Order of two Bloch levels at A in a hexagonal lattice with space group P312

A particle in the infinite continuum has H = −∇² + V, with

V = 0.3 C₁ + 0.1 C₂ − 0.05 C₃
C₁ = cos z
C₂ = sin x − sin y − sin(x − y)
C₃ = cos(2x − y − z) + cos(x − 2y + z) + cos(x + y + z)

The coordinates are the phases bᵢ·r of the cell's reciprocal basis, so ∇² = ∂x² + ∂x∂y + ∂y² + 0.25∂z², with energies in units of ħ²b₁²/2m. Reciprocal vectors G = (h, j, l) have integer entries, and |G|² = h² + hj + j² + 0.25l².

At Bloch vector k = (0, 0, 1/2), sector A is even under (x, y, z) → (−x + y, −x, z), and odd under (−x + y, y, −z). Sector B is even under (−x + y, −x, z) and (−y, −x, −z). Bound their lowest levels, E_A and E_B, and Δ = E_B − E_A.

Bounds are rounded outwards (lower ones down, upper ones up), and each term in a sum's upper bound is rounded up. Percentages, and bounds on Δ for this V, come from the printed numbers.

Term by term V ≥ −(0.3×1 + 0.1×3 + 0.05×3) = −0.75, and subdividing the cell proves V ≥ v = −0.465.

Sector A has symmetrized waves of kinetic energy 0.0625, 0.5625, 1.0625, …, of which five are needed.

function | kinetic energy t | mean square
f₁ = sin(z/2) | 0.0625 | 1/2
f₂ = sin(3z/2) | 0.5625 | 1/2
f₃ = [sin x − sin y − sin(x − y)] sin(z/2) | 1.0625 | 3/4
f₄ = sin(2x − y − z/2) − sin(x − 2y + z/2) − sin(x + y + z/2) | 3.0625 | 3/2
f₅ = sin(2x − y − 3z/2) − sin(x − 2y + 3z/2) − sin(x + y + 3z/2) | 3.5625 | 3/2

C₁f₁ = −(1/2) f₁ + (1/2) f₂
C₂f₁ = f₃
C₃f₁ = (1/2) f₄ − (1/2) f₅
Vf₁ = −0.15 f₁ + 0.15 f₂ + 0.1 f₃ − 0.025 f₄ + 0.025 f₅

So f₁ has energy θ = 0.0625 − 0.15 = −0.0875, and squared couplings (after normalization) w₂ = 0.15² = 0.0225, w₃ = 0.1²×(3/2) = 0.015, w₄ = 0.025²×3 = 0.001875 and w₅ = 0.025²×3 = 0.001875. W = V − v is nonnegative with mean 0.315 in f₁, so Cauchy–Schwarz gives W ≥ |Wf₁⟩⟨Wf₁|/⟨f₁, Wf₁⟩ (Aronszajn). This rank-one term lifts the lowest level of −∇² + v from −0.4025 to at least E, for any E between that and the next level, 0.0975, at which Σ w/(t + v − E) ≤ 0.315²/(E + 0.4025) − 0.315. At E = −0.167 the left side is 0.0225/0.2645 + 0.015/0.7645 + 0.001875/2.7645 + 0.001875/3.2645 ≤ 0.0851 + 0.0197 + 0.0007 + 0.0006 = 0.1061 and the right is at least 0.1063, so E_A ≥ −0.167. V averages 0 in f₂, so f₁ + u f₂ has energy (−0.0875 + 0.3 u + 0.5625 u²)/(1 + u²), and u = −0.22 gives E_A ≤ −0.120.

Sector B starts at t = 0.0625, 0.5625, 1.0625, …, of which five are needed.

function | t | mean square
g₁ = cos(z/2) | 0.0625 | 1/2
g₂ = cos(3z/2) | 0.5625 | 1/2
g₃ = [sin x − sin y − sin(x − y)] cos(z/2) | 1.0625 | 3/4
g₄ = cos(2x − y − z/2) + cos(x − 2y + z/2) + cos(x + y + z/2) | 3.0625 | 3/2
g₅ = cos(2x − y − 3z/2) + cos(x − 2y + 3z/2) + cos(x + y + 3z/2) | 3.5625 | 3/2

C₁g₁ = (1/2) g₁ + (1/2) g₂
C₂g₁ = g₃
C₃g₁ = (1/2) g₄ + (1/2) g₅
Vg₁ = 0.15 g₁ + 0.15 g₂ + 0.1 g₃ − 0.025 g₄ − 0.025 g₅

Here θ = 0.0625 + 0.15 = 0.2125, and w₂ = 0.15² = 0.0225, w₃ = 0.1²×(3/2) = 0.015, w₄ = 0.025²×3 = 0.001875 and w₅ = 0.025²×3 = 0.001875. Now W has mean 0.615, and E = 0.01 lies between −0.4025 and 0.0975. The sum is 0.0225/0.0875 + 0.015/0.5875 + 0.001875/2.5875 + 0.001875/3.0875 ≤ 0.258 + 0.026 + 0.001 + 0.001 = 0.286, against 0.615²/0.4125 − 0.615 ≥ 0.301, so E_B ≥ 0.01. V averages 0 in g₂, so g₁ + u g₂ has energy (0.2125 + 0.3 u + 0.5625 u²)/(1 + u²), and u = −0.37 gives E_B ≤ 0.16.

So far 0.13 ≤ Δ ≤ 0.327, which already puts A lower. Now let P project on a sector's n functions of least kinetic energy, listed above or not. Ritz's upper bound ignores the rest. Schur's lower bound keeps the couplings to them, but lowers V to −0.465 among them. Aronszajn's lowers W = V + 0.465 ≥ 0 to WP(PWP)⁻¹PW, and also bounds the second level, which Temple's inequality needs.

sector | n | Ritz (upper) | Schur | Aronszajn | Temple | (upper − best lower)/splitting | time
A | 1 | −0.087 | −0.187 | −0.167 | −0.225 | 29% | 4 ms
A | 4 | −0.1339 | −0.1371 | −0.1369 | −0.1423 | 1.1% | 4 ms
A | 9 | −0.13550 | −0.13647 | −0.13646 | −0.13973 | 0.35% | 4 ms
A | 22 | −0.1363825 | −0.1363869 | −0.1363869 | −0.1364256 | 0.0016% | 5 ms
B | 1 | 0.22 | −0.02 | 0.01 | −0.33 | 76% | 4 ms
B | 4 | 0.1443 | 0.1363 | 0.1371 | 0.1207 | 2.6% | 4 ms
B | 9 | 0.1401 | 0.1385 | 0.1385 | 0.1307 | 0.58% | 4 ms
B | 22 | 0.1387588 | 0.1387523 | 0.1387524 | 0.1386657 | 0.0023% | 6 ms
B | 52 | 0.13875283 | 0.13875279 | 0.13875279 | 0.13875205 | 1.5×10⁻⁵% | 10 ms

Hence 0.27513529 ≤ Δ ≤ 0.27513973, and A is lower. Among all the levels at this k (uncertified), E_A is band 1 and E_B is band 2.

First-order perturbation theory gives Δ = 0.3. Second order gives −0.0875 − 0.0225/0.5 − 0.015/1 − 0.001875/3 − 0.001875/3.5 ≈ −0.1487 for A, which is provably too low, by about 4.5% of |Δ|. For B it gives 0.2125 − 0.0225/0.5 − 0.015/1 − 0.001875/3 − 0.001875/3.5 ≈ 0.1513, which is provably too high, by about 4.6% of |Δ|.

With λV in place of V, second order predicts Δ ≈ 0.3 λ.

λ | predicted | certified Δ
−1 | −0.300 | [−0.276, −0.275]
0.25 | 0.0750 | [0.0745, 0.0746]
0.5 | 0.150 | [0.146, 0.147]
1 | 0.300 | [0.275, 0.276]
2 | 0.600 | [0.460, 0.461]
4 | 1.20 | [0.687, 0.688]